# A lower bound for every wave function made of electron pairs in fixed orbitals: 4 electrons in 4 orbitals of formaldonitrone with its C–H5 bond stretched to 1.40 Å

Formaldonitrone (CH₃NO, SMILES C=[NH+][O-]), with its C–H5 bond stretched from 1.07 to 1.40 Å. Bond lengths in Å: C–N 1.29; N–O 1.24. We keep 4 electrons in 4 localized RHF/6-31G* orbitals, and freeze the other 20. Filled in the mean field: 1 = σ(C–H5), 2 = π(C–N). Empty: 3 = π*(C–N–O), 4 = σ*(C–H5).

H = Σ h_pq E_pq + ½ Σ (pq|rs) (E_pq E_rs − δ_qr E_ps), where E_pq = a†_p↑ a_q↑ + a†_p↓ a_q↓. It is defined by these rounded integrals, in units of 5 millihartree, with h_pq = h_qp and (pq|rs) = (qp|rs) = (rs|pq). Any others are zero.
h11 = −378, h22 = −344, h33 = −265, h44 = −269, h14 = −35, h23 = −18
(11|11) = 120, (11|22) = 69, (11|33) = 70, (11|44) = 115, (22|22) = 103, (22|33) = 97, (22|44) = 70, (33|33) = 99, (33|44) = 71, (44|44) = 120
(12|12) = 3, (13|13) = 4, (14|14) = 32, (23|23) = 28, (24|24) = 2, (34|34) = 3
(11|14) = 2, (11|23) = 16, (22|14) = 17, (22|23) = −10, (33|14) = 18, (33|23) = −7, (44|14) = −1, (44|23) = 16
(12|13) = 3, (12|24) = 2, (12|34) = 3, (13|24) = 2, (13|34) = 3, (14|23) = 7, (24|34) = 2

Proved bounds are rounded outwards, the gaps between them come from the printed numbers, and a number after “at most” is rounded up. Means, estimates and other approximate numbers below are rounded one at a time, so a list of them can miss its exact total in the last digit, and one that shows as zero may just be small.

Let E be the lowest energy of 4 electrons among states in which each of these orbitals is either empty or doubly occupied (seniority zero). They include perfect pairing, the antisymmetrized geminal power and pair coupled cluster in these orbitals, so a lower bound on E limits the expectation value of H in any of those wave functions.

## Pairs as hard-core bosons

Let b_p = a_p↓ a_p↑ and N_p = b_p†b_p, which is 0 or 1. The b of different orbitals commute, and b_p b_p† = 1 − N_p. On these states
H = Σ_p (2 h_pp + (pp|pp)) N_p + Σ_{p<q} (4 (pp|qq) − 2 K_pq) N_p N_q + Σ_{p<q} K_pq (b_p†b_q + b_q†b_p),
with K_pq = (pq|pq). Count departures from the mean-field state Φ by x_i = 1 − N_i for its filled orbitals and x_a = N_a for its empty ones. Then the first two sums are
D = −951 + 366 x1 + 315 x2 + 173 x3 + 254 x4 + 270 x1x2 − 272 x1x3 − 396 x1x4 − 332 x2x3 − 276 x2x4 + 278 x3x4

## A trial state

Moving a pair from i to a raises D by some Δ. If that were the only excitation, it would have the amplitude −t, with t = K/(Δ/2 + √(Δ²/4 + K²)), and would lower the energy by K t. These are the main ones.

| i → a | K | Δ | t | K t |
| --- | --- | --- | --- | --- |
| 1 → 3 | 4 | 267 | 0.015 | 0.06 |
| 1 → 4 | 32 | 224 | 0.140 | 4.48 |
| 2 → 3 | 28 | 156 | 0.174 | 4.87 |
| 2 → 4 | 2 | 293 | 0.007 | 0.01 |

Tuning the amplitudes numerically for the lowest energy gives
ψ = exp(−0.01 b3†b1 − 0.14 b4†b1 − 0.17 b3†b2) Φ.
Summing exactly over its 5 configurations gives ⟨x⟩ ≈ (0.019, 0.028, 0.028, 0.019). D has the mean −942.287 and the hops −18.098, both rounded up, so E ≤ −960.38.

## A nearly linear bound on D

The squares will need a positive multiple of each x, so first get rid of most of D's products. They are large, but they are nearly those of the square of the total charge. With y_i = −x_i and y_a = x_a, the sum Σ y is zero, so we may subtract (Σ λ_p y_p)(Σ y). That takes λ_p + λ_q from the coefficient of each y_p y_q, and λ_p from that of x_p, as x² = x. If every y_p y_q had the same coefficient, taking each λ to be half of it would remove them all. In general we tune the λ numerically for the best final bound, together with the bounds on the products that remain. That tuning allows the square of any combination of the b, or of the b†, and not only the simpler squares in the next section. Tuning the λ, with general squares and nothing rounded, reaches a lower bound of about −960.41 (computed, not proved). With
λ = (150, 120, 122, 156),
D = −951 + 216 x1 + 195 x2 + 51 x3 + 98 x4 − 90 x1x4 − 90 x2x3
Drop the positive products. Bound each negative one by its own x, using x_p (1 − x_q) ≥ 0:
−90 x1x4 ≥ −21 x1 − 69 x4, −90 x2x3 ≥ −69 x2 − 21 x3
That leaves
D ≥ −951 + 195 x1 + 126 x2 + 30 x3 + 29 x4

## Squares that vanish to first order

To first order in its amplitudes, a state like ψ is annihilated by B_i = b_i† + Σ_a t_ia b_a† and by B_a = b_a + Σ_i t_ia b_i. Subtract Σ z_p B_p†B_p from H. That removes the hop between i and a exactly if t_ia = K_ia/(z_i + z_a). The squares of the B also contain z_p x_p + r_p (1 − x_p), where r_p = Σ_q z_q t_pq², which we round up, and the r are what lowers the bound. A hop c between two filled or two empty orbitals becomes a square when |c| (x_p + x_q) is added, so that is taken from the x too. The z should be as large as all this allows. Subtracting μ Σ y trades the filled orbitals' coefficients against the empty ones'. The numerically tuned value μ = −48 leaves room for
z = (145.9, 77.9, 78, 77.5)
B1 = b1† + (4/223.9) b3† + (32/223.4) b4†
B2 = b2† + (28/155.9) b3† + (2/155.4) b4†
B3 = b3 + (4/223.9) b1 + (28/155.9) b2
B4 = b4 + (32/223.4) b1 + (2/155.4) b2

The squares' cross terms also change the hops between two filled or two empty orbitals, to c = K_pq − Σ_s z_s t_ps t_qs. The table below adds up their unrounded sizes for each orbital, and rounds up. The c are about
2.61 for 1–2, 2.45 for 3–4

| orbital | coefficient of x, with μ | z | r | sizes of its leftover hops | what is left |
| --- | --- | --- | --- | --- | --- |
| 1 | 147 | 145.9 | 1.616 | 2.61 | 0.106 |
| 2 | 78 | 77.9 | 2.529 | 2.61 | 0.019 |
| 3 | 78 | 78 | 2.56 | 2.45 | 0.11 |
| 4 | 77 | 77.5 | 3.007 | 2.45 | 0.057 |

No leftover is negative. Hence E ≥ −951 − 1.616 − 2.529 − 2.56 − 3.007 = −960.712.

The lower bound is at most 0.34 below the upper bound. Evaluating each nonnegative part in ψ shows where that slack lies.

| part | slack |
| --- | --- |
| the squares for the filled orbitals | 0.03 |
| the squares for the empty orbitals | 0.03 |
| the squares for the leftover hops | 0.25 |
| the products that were dropped or bounded | 0.00 |
| the leftover terms in x, and rounding | 0.01 |
| rounding of the total and of the rows above | 0.02 |

## Putting the other hops to work

A hop K between two filled or two empty orbitals was paid for by the plain square of b_p + b_q or its adjoint, which doesn't vanish on ψ. Use the square of B_p + B_q instead. It pays for part of the main hops as well, and should win back up to about K Σ_s (t_ps + t_qs)².

| hop | K | estimated gain |
| --- | --- | --- |
| 1–2 | 3 | 0.19 |
| 3–4 | 3 | 0.19 |

Do this for 1–2 and 3–4. So subtract Σ Z_pq B_p†B_q, where the matrix Z has z on its diagonal and these K off it, and is positive definite. The amplitudes must now solve Σ_j Z_ij t_ja + Σ_b t_ib Z_ba = K_ia, and r_p = Σ t_pq Z_qs t_sp. With μ = −48, take
z = (148.2, 80, 80, 79.4)
B1 = b1† + 0.0134 b3† + 0.1403 b4†
B2 = b2† + 0.1746 b3† + 0.0066 b4†
B3 = b3 + 0.0134 b1 + 0.1746 b2
B4 = b4 + 0.1403 b1 + 0.0066 b2

The squares' cross terms also change the hops between two filled or two empty orbitals, to c = K_pq − Z_pq − Σ t_ps Z_su t_uq. The table below adds up their unrounded sizes for each orbital, and rounds up. The c are about
−0.33 for 1–2, −0.44 for 3–4

| orbital | coefficient of x, with μ | z | r | sizes of its leftover hops | what is left |
| --- | --- | --- | --- | --- | --- |
| 1 | 147 | 148.2 | 1.589 | 0.34 | 0.049 |
| 2 | 78 | 80 | 2.45 | 0.34 | 0.11 |
| 3 | 78 | 80 | 2.48 | 0.45 | 0.03 |
| 4 | 77 | 79.4 | 2.927 | 0.45 | 0.077 |

No leftover is negative. Rounding the amplitudes leaves hops between filled and empty orbitals whose sizes add up to at most 0.018. Hence E ≥ −951 − 1.589 − 2.45 − 2.48 − 2.927 − 0.018 = −960.464.

The lower bound is at most 0.09 below the upper bound. Evaluating each nonnegative part in ψ shows where that slack lies.

| part | slack |
| --- | --- |
| the squares for the filled orbitals | 0.01 |
| the squares for the empty orbitals | 0.01 |
| the squares for the leftover hops | 0.03 |
| the products that were dropped or bounded | 0.00 |
| the leftover terms in x, and rounding | 0.02 |
| rounding of the total and of the rows above | 0.02 |

## Testing a natural-orbital functional

Piris's functional PNOF7 prescribes the means of x_p x_q and b_p†b_q directly, without a wave function. Pair the orbitals as 1–4 and 2–3, and let φ_p = √(⟨x_p⟩(1 − ⟨x_p⟩)). The two orbitals of a pair are excited together, with ⟨b_i†b_a⟩ = −φ_i. Orbitals of different pairs are excited independently, and yet have ⟨b_p†b_q⟩ = −φ_p φ_q. With ⟨x⟩ = 0.022 and 0.033 for the pairs, which is near its minimum, and 0 for any other orbital, its energy is about −960.94. That is below the bound, so no paired state has these means, and some part of the proof must be negative for them.

| part | value for PNOF7 |
| --- | --- |
| the squares for the filled orbitals | −0.31 |
| the squares for the empty orbitals | −0.28 |
| the squares for the leftover hops | 0.08 |
| the products that were dropped or bounded | 0.00 |
| the leftover terms in x, and rounding | 0.02 |
| rounding of the total and of the rows above | 0.01 |

## Is the true ground state paired?

Now allow any state, and let E′ be the lowest energy of all. Diagonalizing numerically gives E′ ≈ −960.882. That is below the lower bound on E, which suggests that the answer is no, but isn't a proof.

H is small enough to diagonalize numerically, so we use the ground state and its energy to choose a short trial state, allowing up to six configurations and 20 determinants in all. For an upper bound, mix these configurations, where |2200⟩ means a†_1↑ a†_1↓ a†_2↑ a†_2↓ acting on the vacuum, and so on:
φ1 = |2200⟩
φ2 = |2020⟩
φ3 = |0202⟩
φ4 = |↑↓↑↓⟩ − |↑↓↓↑⟩ − |↓↑↑↓⟩ + |↓↑↓↑⟩
φ5 = |0022⟩
The determinant |2200⟩ has the energy −2·378 − 2·344 + 120 + 103 + 4·69 − 2·3 = −951. By the Slater–Condon rules, the lower triangle of ⟨φi|H + 951|φj⟩ is
φ1: 0
φ2: 28, 156
φ3: 32, 0, 224
φ4: −18, −2, −2, 640
φ5: 0, 32, 28, −18, 380
Take ψ′ = 100 φ1 − 17 φ2 − 14 φ3 + 3 φ4 + 3 φ5. Then ⟨ψ′|H + 951|ψ′⟩ = −103000 and ⟨ψ′|ψ′⟩ = 10530, so E′ ≤ −951 − 103000/10530 ≤ −960.78.

That is below the bound on E, so every paired wave function in these orbitals misses the true energy by at least 0.31.

## Result

So, rounding outwards, −960.47 ≤ E ≤ −960.38 is proved for this Hamiltonian. The window is 0.09 wide (about 0.45 millihartree), against the 9.38 by which the upper bound lies below the mean-field determinant. Diagonalizing in floating point gives E ≈ −960.39, which isn't part of the proof.